Two qubits with XX coupling, and two modes with longitudinal and transverse coupling

With Pauli matrices X, Y, Z and untruncated oscillators a and b, in units of a's quantum,
H = 0.25Z₁ + 0.5Z₂ + X₁X₂ + a†a + b†b + 0.3(Z₁ + Z₂)(a + a†) + 0.3X₁(b + b†).
Bound the ground energy E from below, by sums of squares and by constraints on the ground state's moments.

Bounds are rounded outwards (lower ones down, upper ones up). Gaps and percentages come from the printed numbers, unless stated otherwise.

H is real and commutes with Z₁Z₂(−1)^(b†b). A Ritz state with up to 8 quanta gives E ≤ −1.52456302, which is S ≈ 0.275 below the uncoupled level at −1.250. Dropping the squares A†A with A = 0.3(Z₁ + Z₂) + a and A†A with A = 0.3X₁ + b leaves −0.27 + 0.25Z₁ + 0.5Z₂ + X₁X₂ − 0.18Z₁Z₂, so E ≥ −1.7000, a gap of 0.64 S.

Any other squares A†A may be dropped too, if what remains acts on the qubits alone. Letting A combine a, a†, b, b† and qubit operators of the same symmetry gives −1.5375, closing 93% of that gap. Further terms in A, the best pair first, with the runners-up in brackets:
X₁Z₂b and X₁Z₂b†: −1.5322, 96% closed (in their place, the pair with X₁Z₂a would reach about −1.5322 and that with iY₁b −1.5323).
Z₂a and Z₂a†: −1.5292, 97% closed (in their place, the pair with X₁X₂a would reach about −1.5293 and that with Y₁Y₂a −1.5295).
iY₁X₂a and iY₁X₂a†: −1.5270, 99% closed (in their place, the pair with Y₁Y₂a would reach about −1.5270 and that with iY₂b −1.5271).
Z₁X₂b and Z₁X₂b†: −1.52518, 99.6% closed (in their place, the pair with iY₁b would reach about −1.52522 and that with iY₂b −1.52586).

Pruned and rounded, such a certificate is H = R + Σ Qᵢⱼvᵢ†vⱼ, with Q positive semidefinite and given by its lower triangle:
v = (1, Z₁, Z₂, iX₁Y₂, Y₁Y₂, Z₁Z₂, a, a†, X₁Z₂b, X₁Z₂b†),
Q = [0.27; 0.055, 0.109; 0.279, 0.126, 0.474; 0.338, 0.147, 0.431, 0.496; 0.147, 0.03, 0.154, 0.186, 0.083; −0.126, −0.029, −0.116, −0.159, −0.069, 0.064; −0.096, 0.272, 0.179, 0.13, −0.053, 0.043, 0.961; 0.096, 0.028, 0.121, 0.13, 0.053, −0.043, 0, 0.039; 0.053, −0.035, 0.374, 0.088, 0.029, 0.026, 0.021, 0.056, 0.979; −0.053, −0.035, −0.074, −0.088, −0.029, 0.026, −0.056, −0.021, 0, 0.019].
v = (b),
Q = [0.002].
Expanding reproduces H's terms with oscillators, for example:
Z₁a: 0.272 + 0.028 = 0.3
Z₂a: 0.179 + 0.121 = 0.3
X₁b: 0.374 − 0.074 = 0.3
a†a: 0.961 + 0.039 = 1
b†b: 0.979 + 0.019 + 0.002 = 1
a: −0.096 + 0.096 = 0
iY₁b: 0.026 − 0.026 = 0
X₂b: 0.088 − 0.088 = 0
iX₁Y₂a: −0.13 + 0.13 = 0
Y₁Y₂a: −0.053 + 0.053 = 0
What remains is R = −1.554, so E ≥ −1.554. This short version closes 83% of the first gap.

Allowing every A that is linear in the oscillators is the same as minimizing ⟨H⟩ over moments of degree 2 with all ⟨A†A⟩ ≥ 0, and gives −1.524626. An eigenstate also has ⟨[H, O]⟩ = 0, which that optimum violates. Of the most violated cases, these four gain most, with shares from unrounded bounds:
[H, Z₂a²] = −0.6a − 0.6Z₁Z₂a − 2Z₂a² − 2iX₁Y₂a² has the mean −0.0027. Imposed alone, it closes 1.4% of what is left.
[H, X₁X₂a] = 0.3i(X₁Y₂ + Y₁X₂) − X₁X₂a + iX₁Y₂a + 0.5iY₁X₂a + 0.6i(X₁Y₂a² + X₁Y₂a†a + Y₁X₂a² + Y₁X₂a†a) has the mean 0.0012. Imposed alone, it closes under 1% of what is left.
[H, Y₁Y₂a] = −0.3i(X₁Y₂ + Y₁X₂) − 0.5iX₁Y₂a − iY₁X₂a − Y₁Y₂a − 0.6i(X₁Y₂a² + X₁Y₂a†a + Y₁X₂a² + Y₁X₂a†a − Z₁Y₂ab − Z₁Y₂b†a) has the mean −0.0012. Imposed alone, it closes under 1% of what is left.
[H, Z₂a] = −0.3 − 0.3Z₁Z₂ − Z₂a − 2iX₁Y₂a has the mean 6.0e-4. Imposed alone, it closes under 1% of what is left.
A ground state has ⟨O†[H, O]⟩ ≥ 0 as well, since O cannot lower its energy. The cases that limit the fourth moments are
O = a²: ⟨0.6(Z₁a†²a + Z₂a†²a) + 2a†²a²⟩ ≤ 0.
O = ab: ⟨0.3(X₁a†b†a + Z₁a†b†b + Z₂a†b†b) + 2a†b†ab⟩ ≤ 0.
O = b²: ⟨0.6X₁b†²b + 2b†²b²⟩ ≤ 0.

In the table O runs over the products whose commutator fits the degree, and ⟨Oᵢ†[H, Oⱼ]⟩ is a positive matrix.
constraints | moments | lower bound | gap/S | time
degree 2: squares | 65 | −1.524626 | 2.3e-4 | 20 ms
and [H, O] | 65 | −1.524599 | 1.3e-4 | 20 ms
and O†[H, O] | 65 | −1.524599 | 1.3e-4 | 60 ms
degree 4: squares alone | 291 | −1.524626 | 2.3e-4 | 0.2 s
and O†[H, O] for O = a², ab, b² | 291 | −1.5245658 | 1.0e-5 | 0.2 s
and [H, O] | 291 | −1.5245644 | 5.0e-6 | 0.3 s
and O†[H, O] | 291 | −1.52456303* | 3.6e-8 | 0.6 s
*Proved, but the solver was too inaccurate to tell whether these constraints give more.
Squares of degree 4 alone gain nothing, as their quartic terms cannot cancel. The solver's residuals are bounded with the ground state's ‖aᵏψ‖ ≤ 0.6ᵏ and ‖bᵏψ‖ ≤ 0.3ᵏ, which follow from taking those powers for O. Maximizing ⟨H⟩ under the last row's constraints gives E ≤ −1.5245630 with no trial state.

With ⟨H⟩ held below the Ritz bound, the sixth row encloses these moments of the equal mixture of ground states:
moment | first row's optimum (uncertified) | proved
⟨Z₁⟩ | −0.681 | [−0.6814, −0.6813]
⟨Z₂⟩ | −0.714 | [−0.7146, −0.7145]
⟨X₁X₂⟩ | −0.662 | [−0.6622, −0.6621]
⟨Z₁a⟩ | −0.370 | [−0.3702, −0.3700]
⟨Z₂a⟩ | −0.381 | [−0.3812, −0.3811]
⟨X₁b⟩ | −0.193 | [−0.1926, −0.1925]
⟨a²⟩ | 0.225 | [0.2253, 0.2254]
⟨a†a⟩ | 0.192 | [0.1917, 0.1918]
⟨b†b⟩ | 0.040 | [0.0396, 0.0398]